Classical spins with Kitaev and single-ion terms on the Lieb lattice, with J₁, K₂ and A

The infinite Lieb lattice consists of the integer points (x, y) with no odd coordinate (type A) or one (type B), with metric R² = x² + y². Each site has a classical unit vector S in three dimensions, and each pair of class 1 has the energy J₁ S·S′ and each pair of class 2 has the energy K₂ S_γS′_γ. For the separation (x, y) from S to S′, n is the shortest integer vector along (x, y, 0), and γ is the axis on which n vanishes. Each site adds A S_z².

class | R² | example | pairs per site
1 | 1 | (0,0) to (1,0), A–B | 4/3
2 | 2 | (1,0) to (0,1), B–B | 4/3

Bound the ground-state energy per site, E₀, for (J₁, K₂, A) = (−4, 3, −2), (−4, 2, −3), (6, −3, 1) and (−6, −3, 2).

Decimal bounds are rounded outwards (lower ones down, upper ones up). Gaps come from the printed bounds.

The Luttinger–Tisza method relaxes |S| = 1 on every site to ⟨|S|²⟩ = 1 on average. The energy is then a quadratic form in Fourier modes, so E₀ ≥ min λ(k), where λ is the lowest eigenvalue of Λ = ½ Σ M e^(ik·r), summed over the separations r from one sublattice to another, with M the matrix of a bond S·MS′ (and twice the single-ion matrix at r = 0). Here k·r = ux + vy, and the sublattices are those of (0,0), (0,1) and (1,0). The nonzero upper entries are
Λ(1x,2x) = Λ(1y,2y) = Λ(1z,2z) = J₁ cos v
Λ(1x,3x) = Λ(1y,3y) = Λ(1z,3z) = J₁ cos u
Λ(1z,1z) = Λ(2z,2z) = Λ(3z,3z) = A
Λ(2z,3z) = 2K₂ cos u cos v

Symmetric points of the zone, with some exact eigenvalues, are:
k₁ = (0°, 0°): A − 2K₂, 0 (×2), and six more
k₂ = (90°, 0°): −J₁ (×2), 0 (×2), A − J₁, J₁ (×2), A, J₁ + A
k₃ = (90°, 90°): 0 (×6), A (×3)

For (−4, 3, −2), the largest singular value of M is 4 in class 1 and 3 in class 2, and the single-ion term is at least −2, so term by term E₀ ≥ −(4/3)·4 − (4/3)·3 − 2 = −34/3.
In floating point, λ = −8, −6, −2 at the symmetric points. The least found is −8, at k₁. A grid of N steps along each reciprocal period misses at most B(2π/N)²/8, where B sums bounds on Λ's second derivatives in those phases. With B = 5, the grids N = 8, 64, 8192 (refined only where needed, in interval arithmetic) each have the least λ = −8, and so prove E₀ ≥ −8.39, −8.0061, −8.0001, in 0.2 s. The eigenvector at (0°, 0°) would need |S|² = (0, 3/2, 3/2) on the sublattices.
Lyons and Kaplan fix ⟨|S|²⟩ on each type of site, so a shift of Λ’s diagonal that sums to zero costs unit spins nothing. Adding −20/9 on A and 10/9 on B lifts the least λ to −62/9, at k₁ and k₂. With B = 5, the grid N = 4096 has the least λ = −62/9, and so proves E₀ ≥ −6.8889, in 10 s. The eigenvector at (75°, 0°) would need |S|² = (2.08, 0.92, 0) on the sublattices.
Nearly coplanar spins with periods (2,0), (0,2), pointing along [563,−357,0] at (0,0); [845,−535,1732] at (1,0); [845,−535,−1732] at (0,1), have energies per site, coupling by coupling, of (−2.66697, −2.99977, −0.99992) and E ≤ −6.6666. So −6.8889 ≤ E₀ ≤ −6.6666. Relative to the size of the upper bound, the gaps were 70% (terms), 20% (Luttinger–Tisza) and 3.3% (Lyons–Kaplan).

For (−4, 2, −3), the largest singular value of M is 4 in class 1 and 2 in class 2, and the single-ion term is at least −3, so term by term E₀ ≥ −(4/3)·4 − (4/3)·2 − 3 = −11.
Here λ = −7, −7, −3 at the symmetric points. The least found is −7, at k₁ and k₂. With B = 4, the grids N = 8, 64, 4096 each have the least λ = −7, and so prove E₀ ≥ −7.31, −7.0049, −7.0001, in 10 s. The eigenvector at (45°, 0°) would need |S|² = (3/2, 3/2, 0) on the sublattices.
Nearly coplanar spins with periods (2,0), (0,2), pointing along [−249,23,0] at (0,0); [−1138,105,−1641] at (1,0); [−1138,105,1641] at (0,1), have energies (−3.04796, −1.79573, −1.34679) and E ≤ −6.1904. So −7.0001 ≤ E₀ ≤ −6.1904. The gaps were 78% (terms) and 13% (Luttinger–Tisza).

For (6, −3, 1), the largest singular value of M is 6 in class 1 and 3 in class 2, and the single-ion term is at least 0, so term by term E₀ ≥ −(4/3)·6 − (4/3)·3 = −12.
Here λ = −11, −6, 0 at the symmetric points. The least found is −11, at k₁. With B = 6, the grids N = 8, 64, 8192 each have the least λ = −11, and so prove E₀ ≥ −11.47, −11.0073, −11.0001.
Collinear spins with periods (2,0), (0,2), pointing along [0,0,1] at (0,0); [0,0,−1] at (1,0), (0,1), have energies (−8, −4, 1) and E = −11. So −11.0001 ≤ E₀ ≤ −11. The gaps were 9.1% (terms) and 0.00091% (Luttinger–Tisza, all from the grid and rounding).

For (−6, −3, 2), the largest singular value of M is 6 in class 1 and 3 in class 2, and the single-ion term is at least 0, so term by term E₀ ≥ −(4/3)·6 − (4/3)·3 = −12.
Here λ = −10, −6, 0 at the symmetric points. The least found is −10, at k₁. With B = 6, the grids N = 8, 64, 8192 each have the least λ = −10, and so prove E₀ ≥ −10.47, −10.0073, −10.0001.
Parallel spins along (0,0,1) have energies (−8, −4, 2) and E = −10. So −10.0001 ≤ E₀ ≤ −10. The gaps were 20% (terms) and 0.0010% (Luttinger–Tisza, all from the grid and rounding).